Stability against breakup of d d π⁻ μ⁻

Four point charges move in continuous three-dimensional space, with H = Σ pᵢ²/2mᵢ + Σᵢ<ⱼ qᵢqⱼ/rᵢⱼ and ħ = 1. Particles 1 to 4 are d, d, π⁻, μ⁻, with charges +1, +1, −1, −1 and masses 17.75, 17.75, 1.321, 1 in muon masses, so that energies are in muonic hartree. Only Coulomb forces act, and nothing decays. E is the bottom of the spectrum, at zero total momentum, with identical particles symmetric in space. Labels such as 13 name groups of particles. Is there a bound state, and by how much?

All bounds are rounded outwards (lower ones down, upper ones up), with T and the required −V rounded up. Percentages come from the printed numbers and, except the first trial function's, are rounded down.

By the HVZ theorem the continuum starts at the lowest breakup into two fragments. A trial energy proves binding only against lower bounds on those. A fragment with no attraction counts as 0, and a pair with attraction −g/r and ν = 1/mᵢ + 1/mⱼ has −g²/(2ν). Triples are bounded below by a verified local energy (Barta) or by their pairs. Upper bounds come from Gaussians or from their own breakups. Rounded outwards:
13 (d π⁻), 23: g = 1, ν = 1/17.75 + 1/1.321, energy [−0.61475, −0.61474]
14 (d μ⁻), 24: g = 1, ν = 1/17.75 + 1, energy [−0.47334, −0.47333]
123 (d d π⁻): [−0.68607, −0.68447], at least 11% below its pair 13
124 (d d μ⁻): [−0.53233, −0.53110], at least 12% below its pair 14
134 (d π⁻ μ⁻), 234: [−0.61582, −0.61474], not shown to be below its pair 13

The breakups, up to symmetry, are:
fragments | their charges | energy
13 + 24 | 0, 0 | [−1.08809, −1.08807]
123 + 4 | +1, −1 | [−0.68607, −0.68447]
134 + 2 | −1, +1 | [−0.61582, −0.61474]
124 + 3 | +1, −1 | [−0.53233, −0.53110]
12 + 34 | +2, −2 | 0
The lowest is 13 + 24.

A first trial function is exp(−Σ aᵢⱼrᵢⱼ²), with a₁₃ = a₂₃ = 0.19, a₁₄ = a₂₄ = 0.10 and the rest zero. Its kinetic energy is (3/2)Σaν ≈ (3/2)(2 × 0.19 × 0.8133 + 2 × 0.10 × 1.056) ≈ 0.780. Each ⟨1/r⟩ is √(8/(πΩ)), where Ω is the pair's resistance in a network of conductances aᵢⱼ: Ω₁₂ = 6.897, Ω₁₃ = Ω₂₃ = 4.356, Ω₁₄ = Ω₂₄ = 6.724, Ω₃₄ = 7.632. The potential energy is 0.6076 − 2 × 0.7646 − 2 × 0.6154 + 0.5776 ≈ −1.575. The total, about −0.795, is 27% short of −1.08809.

Sums of such Gaussians, symmetrized and with every aᵢⱼ locally optimized as a random search adds terms, under a growing cap on their widths, give in ball arithmetic the upper bounds U. Margins are relative, and rounded down.
Gaussians | U | margin below −1.08809 | seconds
1 | −0.944 | −13.3% | 0.04
3 | −1.087 | −0.101% | 0.1
8 | −1.159 | 6.51% | 0.5
20 | −1.18250 | 8.67% | 1.9
60 | −1.18613 | 9.01% | 5.0
200 | −1.18638 | 9.03% | 21

U first passes −1.08809 with eight Gaussians. The system is bound, by at least 0.0982. A separate comparison with the clamped-nuclei curve of H₂ gives E ≥ −1.3933, so the binding energy is at most 0.306.

In the last trial state (⟨1/r⟩ is rounded so as to raise the energy, and ⟨r⟩ is uncertified):
pairs | qᵢqⱼ | ⟨1/r⟩ | ⟨r⟩ | ⟨r⟩ of the pair alone
12 | +1 | 0.64124 | 1.77 | –
13, 23 | −1 | 0.98169 | 1.54 | 1.22
14, 24 | −1 | 0.80230 | 1.83 | 1.58
34 | +1 | 0.55401 | 2.33 | –
Its potential energy is thus V ≤ −2.3727, and its kinetic energy is found to be T ≤ 0.94051/m₁ + 0.94051/m₂ + 0.79718/m₃ + 0.47696/m₄. For other masses the same state, best dilated, gives E ≤ −V²/(4T). That proves binding if it's below each breakup whose fragments don't have opposite charges, since a 1/r tail binds any that do. For example:
change | T | E ≤ | those breakups ≥ | verdict
m₁ × 0.8 | 1.1997 | −1.1731 | −1.0819 (14 + 23) | bound
m₁ × 1.25 | 1.1759 | −1.1968 | −1.0968 (13 + 24) | bound
m₃ × 0.8 | 1.3373 | −1.0524 | −0.9721 (13 + 24) | bound
m₃ × 1.25 | 1.0658 | −1.3205 | −1.2287 (13 + 24) | bound
m₄ × 0.8 | 1.3057 | −1.0779 | −0.9975 (13 + 24) | bound
m₄ × 1.25 | 1.0911 | −1.2899 | −1.1987 (13 + 24) | bound
m₁ and m₂ × 0.8 | 1.2129 | −1.1603 | −1.0714 (13 + 24) | bound
m₁ and m₂ × 1.25 | 1.1653 | −1.2077 | −1.1019 (13 + 24) | bound
At the original masses it's enough that −V ≥ 2.2725 > √(4 × 1.1865 × 1.08809). The repulsions add up to at most 1.196 and can only raise thresholds, so they could all be 8.3% stronger.

Suppose that only one level of the trial state's symmetry lay below ρ = −1.08809, which isn't proved. With the state's variance of 0.0238 and ρ − U ≥ 0.0982, Temple's inequality would give E ≥ −1.1863833 − 0.0238/0.0982 ≥ −1.429, no better than −1.3933. A further calculation, which weights the residual by the inverse kinetic energy (Lehmann and Goerisch), would give −1.186635. Without the hypothesis, this shows only that some level lies between that value and ρ.